The spin of four strongly repelling electrons on a seven-dot piece of the triangular lattice

The dots, with one orbital each, lie on a triangular grid:

 1   2   3
   4       5
     6   7

The eight nearest-neighbour bonds are 1–2–3, 6–7, 1–4, 2–4, 3–5, 4–6 and 5–7. The Hamiltonian is H = −t Σ hᵢⱼ + U Σ nᵢ↑nᵢ↓, where hᵢⱼ = Σσ (c†ᵢσ cⱼσ + h.c.) hops along a bond. Here t = 1, so energies are in units of t.

This finite Hubbard model holds four electrons, and E(S) is its lowest energy with total spin S. Which spin does the ground state have at large U, and from which U on can that be proved?

Each U that suffices for the proof is rounded up, as are bounds marked ≤. Ratios come from the printed numbers.

The one-electron levels are −2.414214, −1.414214, −1, 0.414214, 1, 1.414214 and 2. The fully polarized state fills the lowest four, for an energy of −4.4142 at any U. Let T be the hopping, P project on states with no doubly occupied dot, and Q = 1 − P. At U = ∞ only PTP is left.

S | multiplets in P | in Q | lowest of T | lowest of PTP
0 | 70 | 126 | −7.6569 | −4.7837
1 | 105 | 105 | −7.2426 | −4.9431
2 | 35 | 0 | −4.4142 | −4.4142

The triplet wins at U = ∞, and since that state feels no repulsion, its energy E* ≈ −4.9431 is an upper bound at every U. For another spin, let γ be the height of PTP above E*, and κ the depth of T below E*, so that Q(H − E*)Q ≥ U − κ. With B = QTP, the Schur complement shows that this spin lies above E* once U > κ + ‖B(PTP − E*)⁻¹B†‖, and more crudely once U > κ + ‖B‖²/γ. For S = 0 the crude value is about 2.7138 + 17.03/0.1594. Keeping all of QHQ gives the exact U at which the spin passes E*. Each value is rounded up and verified (0.04 s in all), and covers every larger U. S = 2 has no states in Q, and stays above E*.

S | κ | γ | ‖B‖² | U that suffices: crude | with the resolvent | with all of QHQ
0 | 2.7138 | 0.1594 | 17.03 | 110 | 51.4 | 46.3

So the ground state is a triplet for every U ≥ 46.3. The crude test asks for 2.4 times that, and the resolvent for 1.11 times. The triplet's own energy is lower at finite U, and an upper bound found at one U holds for all smaller U. Using it in place of E* extends the proof a step at a time.

from U | E(1) ≤ | first other spin to reach it | proved down to U
46.3 | −5.1094 | 0 | 22.9
22.9 | −5.2682 | 0 | 15.3
15.3 | −5.4113 | 0 | 11.6
11.6 | −5.5364 | 0 | 9.4
9.4 | −5.6461 | 0 | 7.99
7.99 | −5.7388 | 0 | 7.02
7.02 | −5.8169 | 0 | 6.33
6.33 | −5.8815 | 0 | 5.82

Together these prove S = 1 for all U ≥ 5.82, where we stop. Uncertified values of E(S) − E*, for the spins that depend on U, are:

U | S = 0 | S = 1
1 | −2.171 | −1.935
2 | −1.770 | −1.646
5 | −1.058 | −1.090
10 | −0.554 | −0.669
20 | −0.212 | −0.368
50 | 0.012 | −0.154
100 | 0.087 | −0.078

Other electron numbers N < 7 go the same way. Near ties at U = ∞ are left undecided.

N | E* | other S | κ | γ | ‖B‖² | U with the resolvent | with all of QHQ
2 | −4.1114 (S = 0) | 1 | −0.2830 | 0.2830 | 0.00 | 0 | 0
3 | −4.8284 (S = 3/2) | 1/2 | 1.4142 | 0.0585 | 10.56 | 77.1 | 72.6
5 | −4.0387 (S = 1/2) | 3/2 | 2.7897 | 0.1045 | 10.75 | 90.7 | 86.2
5 | the same | 5/2 | −0.6245 | 0.6245 | 0.00 | 0 | 0
6 | −2.400 (S = 0 or 2, within 0.01) | – | – | – | – | – | –